Quantum bond vibrations in a C₁₄H₁₂²⁺ skeleton with two six-membered rings

In a Su–Schrieffer–Heeger model without Coulomb terms, 12 π electrons in all, each of spin ½, move on 14 carbon atoms, bonded along 1–2–3–4–5–6–7–8–9–4, 3–14, 5–13–12–11–10–6. The one-electron matrix h has −t on each of the 15 bonds, and each t is the coordinate of its own untruncated oscillator, with the potential (t − 1)²/κ and the quantum ω. In units of an unstrained bond's hopping, κ = 0.6 and ω = 0.1. Enclose the ground energy E, counted from the free oscillators' zero-point energy.

Bounds are rounded outwards (lower ones down, upper ones up), and both terms of a bond's energy are rounded so as to lower it. The tables' gaps come from the printed numbers.

At t = 1, det(x + h) = (x − 1)(x + 1)(x¹² − 14x¹⁰ + 71x⁸ − 163x⁶ + 171x⁴ − 72x² + 9). The occupied Hückel levels are −2.394, −1.887, −1.554, −1.231, −1.000, −0.754, which before rounding give −17.638. A Lewis structure that doubles 1–2, 3–14, 4–9, 5–13, 6–10, 7–8, at t = 1.6, gives E ≤ −6·2.6 = −15.6.

At any geometry the electrons' energy is at least −tr|X| − 2μ, with X = h − μ, and tr|X| ≤ tr(A + XA⁻¹X)/2 for every matrix A > 0. That is quadratic in the t's, so H lies above a set of softened harmonic oscillators. For μ = 0 and a diagonal A, each atom adds −A/2. A bond gains −ct², with c the mean of 1/A on its two atoms, and its ground energy is −c/(1 − κc) + (ω/2)(√(1 − κc) − 1).
A = 2.1, as in McClelland's bound, gives E ≥ −14·1.05 − 15(0.6667 + 0.0078) = −24.8175. Better, take A = 1.5 on the two atoms with one bond, 2 on the eight atoms with two bonds and 2.4 on the four atoms with three bonds:
one bond of type 1–2: c = 7/12, 1 − κc = 13/20, energy −0.8975 − 0.0097
one bond of type 1–3: c = 13/24, 1 − κc = 27/40, energy −0.8025 − 0.009
five bonds of type 2–2: c = 1/2, 1 − κc = 7/10, energy −0.7143 − 0.0082
five bonds of type 2–3: c = 11/24, 1 − κc = 29/40, energy −0.6322 − 0.0075
three bonds of type 3–3: c = 5/12, 1 − κc = 3/4, energy −0.5556 − 0.0067
So E ≥ −(2·1.5 + 8·2 + 4·2.4)/2 − 1·0.9072 − 1·0.8115 − 5·0.7225 − 5·0.6397 − 3·0.5623 = −24.5166.

From above, relaxing the bonds to t = 1 + κp, with p the bond order, moves the levels to −3.18, −2.54, −2.14, −1.68, −1.39, −1.11, at an elastic cost of 3.234. From the unrounded levels, that determinant gives E ≤ −20.846, and mixing in states with one phonon and one electron–hole pair gives E ≤ −20.900 (20 ms). The unrounded levels' HOMO–LUMO gap goes from 0.293 to 0.503. The tables give upper minus lower bound relative to the upper bound's gain over Hückel, here 3.262. The choice A = |X|, with μ at the Fermi level, makes the inequality exact at one geometry. At the relaxed one its diagonal is 1.45, 1.88, 2.15, 2.05, 2.12, 2.16, 1.75, 1.88, 1.80, 1.78, 1.87, 1.85, 1.80, 1.26. The first two rows are worked above, and the last bound is a separate certificate with a full matrix A.
A | E ≥ | gap
a number | −24.8175 | 120%
by number of bonds | −24.5166 | 111%
|X| with every t ≈ 1.35 | no bound: the oscillators are unstable | undefined
|X| at the relaxed geometry | no bound: the oscillators are unstable | undefined
optimized (20 ms) | −21.128 | 7.0%

The optimized A leaves frequencies of 0.39, 0.51, 0.52, 0.54, 0.58, 0.61, 0.64, 0.66, 0.71, 0.72, 0.77, 0.78, 0.79, 0.81, 0.83 times ω. Against the determinant it loses 0.282, 8.6% of that in the potential's minimum and 91.4% in zero-point energy, while the phonon admixture gains 0.054. Uncertified:
bonds | Hückel p | relaxed t | mean t in the lower bound
1–2 | 0.81 | 1.53 | 1.51
2–3 | 0.49 | 1.24 | 1.26
3–4 | 0.53 | 1.34 | 1.30
3–14 | 0.54 | 1.35 | 1.36
4–5 | 0.46 | 1.26 | 1.27
4–9 | 0.50 | 1.26 | 1.29
5–6 | 0.53 | 1.31 | 1.30
5–13 | 0.61 | 1.38 | 1.36
6–7 | 0.54 | 1.33 | 1.32
6–10 | 0.56 | 1.34 | 1.33
7–8 | 0.60 | 1.33 | 1.35
8–9 | 0.71 | 1.45 | 1.43
10–11 | 0.65 | 1.38 | 1.38
11–12 | 0.66 | 1.41 | 1.39
12–13 | 0.63 | 1.36 | 1.36

one change | range of relaxed t | E ≥, relaxed A | E ≥, optimized A | E ≤ | gap
ω = 0.03 | as above | unstable | −20.938 | −20.863 | 2.3%
ω = 0.3 | as above | unstable | −21.594 | −20.986 | 18%
ω = 0.5 | as above | unstable | −22.002 | −21.055 | 28%
ω = 1 | as above | unstable | −22.895 | −21.189 | 48%
κ = 0.1 | 1.05 to 1.08 | −18.228 | −18.226 | −18.181 | 8.3%
κ = 0.2 | 1.09 to 1.17 | −18.815 | −18.810 | −18.724 | 7.9%
κ = 0.3 | 1.13 to 1.26 | −19.401 | −19.391 | −19.267 | 7.6%
κ = 1.2 | 1.39 to 2.13 | unstable | −24.622 | −24.189 | 6.6%
κ = 1.5 | 1.44 to 2.43 | unstable | −26.406 | −25.848 | 6.8%